Delsarte–Yudin bounds for 86 pure states on ℂP² with the Coulomb repulsion 1/r

N = 86 pure states of a system with 3 levels act as classical particles. Unit vectors x and y have the distance r = √(1 − |⟨x,y⟩|²). The energy E sums 1/r over all 3655 pairs, and E₀ is its minimum.

Bounds are rounded outwards (lower ones down, upper ones up). Gaps come from the printed bounds.

With t = |⟨x,y⟩|², a pair has f(t) = 1/(1 − t)^(1/2). The zonal polynomials of ℂP² are P₁ = (3t − 1)/2, P₂ = (10t² − 8t + 1)/3, P₃ = (35t³ − 45t² + 15t − 1)/4, P₄ = (126t⁴ − 224t³ + 126t² − 24t + 1)/5, P₅ = (462t⁵ − 1050t⁴ + 840t³ − 280t² + 35t − 1)/6, … By the addition theorem, each structure factor S_k = 1 + (1/43) Σ_pairs P_k(t) is a sum of squares. For h = Σ c_k P_k,
E = 3698 c₀ − 43 h(1) + Σ_pairs (f − h) + 43 Σ_(k≥1) c_k S_k,
so E₀ ≥ 3698 c₀ − 43 h(1) if h ≤ f and c₁, c₂, … ≥ 0.

Where should h touch f? The uniform moments are ⟨t^j⟩ = 1/3, 1/6, 1/10, 1/15, 1/21, 1/28, … If S₁ to S_m vanished, a particle's 85 partners would have Σ t^j = 86⟨t^j⟩ − 1 = 83/3, 40/3, 38/5, 71/15, 65/21, 29/14, … up to j = m. Rule m, the Gauss or Radau quadrature for these sums, puts w partners at each root t of a polynomial. As f's derivatives are nonnegative, its Hermite interpolant there is an h ≤ f. Each has c_k ≥ 0, and proves E₀ ≥ 43 Σ w f. The last column is the rule's own 1 + Σ w P_(m+1)(t), which no real configuration can make negative. All entries are calculated from the unrounded t and w.
m | polynomial | t (w) | f(t) | lower bound | S_(m+1)
1 | 255t − 83 | 0.325 (85) | 1.218 | 4450 | −14
2 | t(83t − 40) | 0 (27.59), 0.482 (57.41) | 1.000, 1.389 | 4616.0 | −10
3 | 385t² − 290t + 34 | 0.145 (51.89), 0.608 (33.11) | 1.082, 1.597 | 4687.3 | −4.7
4 | t(170t² − 155t + 28) | 0 (12.8), 0.248 (48.74), 0.664 (23.46) | 1.000, 1.153, 1.724 | 4706.78 | −2.4
5 | 875t³ − 945t² + 255t − 13 | 0.066 (26.93), 0.326 (38.86), 0.688 (19.21) | 1.035, 1.218, 1.789 | 4711.75 | 1.2
At m = 6, the rule has a root outside (0, 1). Rule 5 has S₇ = 4.7, S₈ = −1.5, S₉ = −0.011, S₁₀ = 2.0, S₁₁ = 0.71.

For an explicit h of degree 4, round the nodes to 0, 0.25, 0.25, 0.65, 0.65 (doubled where h is tangent). Calculated unrounded and shown to 5 decimals, f's divided differences are
order 0: 1, 1.1547, 1.1547, 1.69031, 1.69031
order 1: 0.6188, 0.7698, 1.33902, 2.41473
order 2: 0.60399, 1.42305, 2.68927
order 3: 1.26009, 3.16554
order 4: 2.93147
h = 1 + 0.6188t + 0.60399t(t − 0.25) + 1.26009t(t − 0.25)² + 2.93147t(t − 0.25)²(t − 0.65)
= 1 + 0.42747t + 1.1099t² − 2.11111t³ + 2.93147t⁴
= 1.31179 + 0.92588 P₁ + 0.6494 P₂ + 0.35433 P₃ + 0.11633 P₄.
Here f − h = t(t − 0.25)²(t − 0.65)² f⁽⁵⁾(ξ)/120 ≥ 0, h(1) = 3.35773 and E₀ ≥ 4706.6.

Rule 5 violates S₈ ≥ 0. Linear programs go further, with h ≤ f proved in interval arithmetic.
degree | k > 5 held at S_k ≈ 0 | nearest shells t (w) with w ≥ 0.01, uncertified | lower bound | next S_k ≤ −0.002 (k ≤ 20) | seconds
8 | 8 | 0.089 (25.84), 0.337 (36.73), 0.689 (18.86) | 4711.97 | S₉ = −1.3 | 0.03
9 | 8, 9 | 0.178 (18.25), 0.361 (30.2), 0.692 (18.35) | 4712.21 | S₁₅ = −0.16 | 0.03
15 | 8, 9, 15 | 0.185 (17.25), 0.362 (29.84), 0.692 (18.34) | 4712.22 | – | 0.06

The best of 1000 numerical descents has, numerically, 86 inequivalent sites, with t from 3×10⁻⁵ to 0.764. Its verified energy gives 4712.22 ≤ E₀ ≤ 4713.70. Random positions average 4873.3, so the correlation energy (the amount that the upper bound saves) is 159.6. Relative to the correlation energy, the gap is 165% at degree 1, 61% at 2, 17% at 3, 4.3% at 4, 1.2% at 5, 1.1% at 8, 0.93% at 9 and 0.93% at 15.

Of the remaining gap of 1.48, Σ (f − h) supplies 63.0% (all shares are uncertified, and from unrounded values). Here the trial's pairs are assigned to the relaxed optimum's nearest shell in t:
r | partners, relaxed | partners, trial | share of gap
0.555 | 18.3 | 19.16 | 51.7%
0.799 | 29.8 | 26.77 | 9.0%
0.903 | 17.2 | 17.49 | 0.5%
0.950 | 2.61 | 9 | under 0.1%
0.978 | 17.0 | 12.58 | 1.8%
The S_k supply 37.0%, with 1.5% from those that the next table leaves out. Forbidding P_k at degree 15 adds the last column to the relative gap. A 0 means zero within the solvers' tolerance.
k | c_k | relaxed S_k | trial S_k | share of gap | loss
1 | 0.957 | 0 | 2.9×10⁻⁶ | under 0.1% | 527%
2 | 0.723 | 0 | 0.00010 | 0.2% | 137%
3 | 0.458 | 0 | 0.0011 | 1.5% | 52%
4 | 0.216 | 0 | 0.0048 | 3.0% | 13%
5 | 0.0598 | 0 | 0.068 | 11.9% | 3.0%
6 | 0 | 1.7 | 2.2 | 0% | 0
7 | 0 | 3.2 | 2.0 | 0% | 0
8 | 0.00788 | 0 | 0.54 | 12.3% | 0.29%
9 | 0.00561 | 0 | 0.41 | 6.6% | 0.15%

No slack term can exceed the gap, so a ground state has every r ≥ 0.2 (by interval bounds on the last f − h; the trial's least is 0.486) and S₁ ≤ 1.48/(43c₁) ≤ 0.036.